A renormalized lower bound for the spin-1 XY chain with rhombic anisotropy

Each site n ∈ ℤ has a spin Sₙ of length 1 (ħ = 1), and

H = Σₙ [SˣₙSˣₙ₊₁ + 0.5 SʸₙSʸₙ₊₁ − [(Sˣₙ)² − (Sʸₙ)²]].

Bound the ground-state energy per site, e, by consistent marginals that a matrix-product tensor compresses.

Bounds are rounded outwards (lower ones down, upper ones up). Gaps come from the printed numbers.

Turning every second spin by π about y makes the summand −SˣₙSˣₙ₊₁ + 0.5 SʸₙSʸₙ₊₁ − (Sˣₙ)² + (Sʸₙ)², and all below is in that frame. Take the matrix-product state with A(+) = [[−9, 2], [2, 0]], A(0) = [[10, 0], [0, −1]] and A(−) = [[−9, −2], [−2, 0]]. On the entries 11, 12, 22 of a symmetric M, its transfer map M → ΣAMAᵀ is [[262, 0, 8], [0, −2, 0], [8, 0, 1]], with leading eigenvalue (263 + √68377)/2 ≈ 262.24. Contracting with the fixed point [[0.970, 0], [0, 0.030]] (shown rounded) on both sides gives ⟨SˣₙSˣₙ₊₁⟩ = 0.94136, ⟨SʸₙSʸₙ₊₁⟩ = −0.02339, ⟨(Sˣₙ)²⟩ = 0.99813 and ⟨(Sʸₙ)²⟩ = 0.38284, so e ≤ −1.5683. Bond dimension χ = 16 gives e ≤ −1.569634. The best product state found has −1.562500, which puts the correlation energy at about 0.007134. Gaps to −1.569634, in brackets below, are fractions of that.

Minimizing the energy over density matrices of a window whose left and right marginals agree gives e ≥ −1.645 on 2 sites (11×), −1.585 on 3 (215%), −1.5745 on 4 (68%) and −1.5714 on 5 (25%), the last in 1 s.

Beyond four sites, keep only ω = (1⊗W⊗1)ρ(1⊗W⊗1)ᵀ, of side 9χ², where W sends the inner spins to the product of their matrices: ++ → [[85, −18], [−18, 4]], +0 → [[−90, −2], [20, 0]], +− → [[77, 18], [−18, −4]], 0+ → [[−90, 20], [−2, 0]], 00 → [[100, 0], [0, 1]], 0− → [[−90, −20], [2, 0]], −+ → [[77, −18], [18, −4]], −0 → [[−90, 2], [−20, 0]], −− → [[85, 18], [18, 4]], and so on. If R and L multiply in one more spin's matrix on the right and on the left, the next length's ω′ ⪰ 0 has tr_right ω′ = (1⊗R)ω(1⊗R)ᵀ and tr_left ω′ = (L⊗1)ω(L⊗1)ᵀ. The state is also averaged over the rotation by π about z and the rotation by π about x, which the four-site ρ must respect. The true state meets all these conditions whatever the tensor, so each entry below is a lower bound on e. A column ends when it stalls, closes the gap or grows costly.

sites | side of ρ | the tensor above | a χ = 3 tensor with energy −1.569633
6 | 729 | −1.5737 (57%), 0.2 s | −1.57028 (9.1%), 1 s
8 | 6561 | −1.5737 (57%), 0.3 s | −1.56974 (1.5%), 3 s
12 | 3¹² | not run | −1.569642 (0.11%), 7 s
16 | 3¹⁶ | not run | −1.569638 (0.056%), 11 s
24 | 3²⁴ | not run | −1.569638 (0.056%), 20 s

Compression leaves a gap of 0.000004 at best in this table, 442 times smaller than the 0.001766 of five full sites. A random χ = 2 tensor gives −1.56997 (4.7%) on 12 sites. Altogether −1.569638 ≤ e ≤ −1.569634. The lower bound comes from the table's entry for 24 sites and χ = 3, and the upper from the state with χ = 16, by separate certificates that are not printed.

uncertified mean, in the turned frame | optimum on 24 sites, χ = 3 | a trial state of large χ
SˣₙSˣₙ₊₁ | 0.9348 | 0.9348
SʸₙSʸₙ₊₁ | −0.0248 | −0.0248
(Sˣₙ)² | 0.9979 | 0.9979
(Sʸₙ)² | 0.3755 | 0.3755